Ground state of 7 logarithmic charges on the interval (0, 1) beside 2 fixed charges

7 classical unit charges move on the interval (0, 1), with the pair energy −ln|x − x′|. Each also has the energy U(x) = −5 ln|x| − 5 ln|x − 1|, from a charge 5 fixed at 0 and a charge 5 fixed at 1. Find the lowest energy E₀, and how close small clusters come to it from below.

Bounds are rounded outwards (lower ones down, upper ones up). Gaps come from the printed bounds.

With the order fixed, every term is convex, so the energy lies above its tangent plane and a stationary point is that sector's minimum. Following Stieltjes, let y = Π(x − x_i). The force on x_i from the other mobile charges is y″/(2y′), and must equal U′ = −5/x − 5/(x − 1). So (x² − x)y″ + (20x − 10)y′ vanishes at all 7 zeros of y, and is a multiple of y. The leading power fixes the factor as 182.

The operator acts as x ↦ 20x − 10, x² ↦ 42x² − 22x, x³ ↦ 66x³ − 36x², x⁴ ↦ 92x⁴ − 52x³, x⁵ ↦ 120x⁵ − 70x⁴, x⁶ ↦ 150x⁶ − 90x⁵, x⁷ ↦ 182x⁷ − 112x⁶. Matching powers from the top, each coefficient is the one before times −7/2, −45/31, −7/9, −13/29, −9/35, −11/81, −5/91, so y is proportional to the shifted Jacobi polynomial 16182x⁷ − 56637x⁶ + 82215x⁵ − 63945x⁴ + 28665x³ − 7371x² + 1001x − 55, with zeros at 0.173, 0.277, 0.387, 0.5, 0.613, 0.723, 0.827.

The energy needs only symmetric functions. The discriminant Π(x_i − x_j)² is 2⁻¹²·3⁻⁸·5⁵·7⁷·11²·29⁻⁹·31⁻¹¹, while |y(0)| = 2⁻¹·3⁻²·5·11·29⁻¹·31⁻¹ and |y(1)| = 2⁻¹·3⁻²·5·11·29⁻¹·31⁻¹. So
E₀ = 16 ln 2 + 24 ln 3 − 12.5 ln 5 − 3.5 ln 7 − 11 ln 11 + 14.5 ln 29 + 15.5 ln 31,
which lies between 86.204133 and 86.204134.

Cluster bounds, for comparison. Averaging over all subsets of m charges, E is 42/(m(m − 1)) times the mean energy of a subset in the weaker field tU, with t = (m − 1)/6. The same equation gives a subset's minimum. The last column is the gap per pair, relative to the unit coupling.
m | t | polynomial | best positions | minimum | factor | lower bound | gap
2 | 1/6 | 26x² − 26x + 5 | 0.26, 0.74 | 3.48093 | 21 | 73.099 | 62%
3 | 1/3 | 58x³ − 87x² + 39x − 5 | 0.221, 0.5, 0.779 | 11.31142 | 7 | 79.179 | 33%
4 | 1/2 | 130x⁴ − 260x³ + 182x² − 52x + 5 | 0.201, 0.396, 0.604, 0.799 | 23.46835 | 7/2 | 82.139 | 19%
5 | 2/3 | 1342x⁵ − 3355x⁴ + 3190x³ − 1430x² + 299x − 23 | 0.188, 0.339, 0.5, 0.661, 0.812 | 39.98839 | 21/10 | 83.975 | 11%
6 | 5/6 | 142142x⁶ − 426426x⁵ + 512265x⁴ − 313820x³ + 102765x² − 16926x + 1085 | 0.18, 0.303, 0.433, 0.567, 0.697, 0.82 | 60.89499 | 7/5 | 85.252 | 4.5%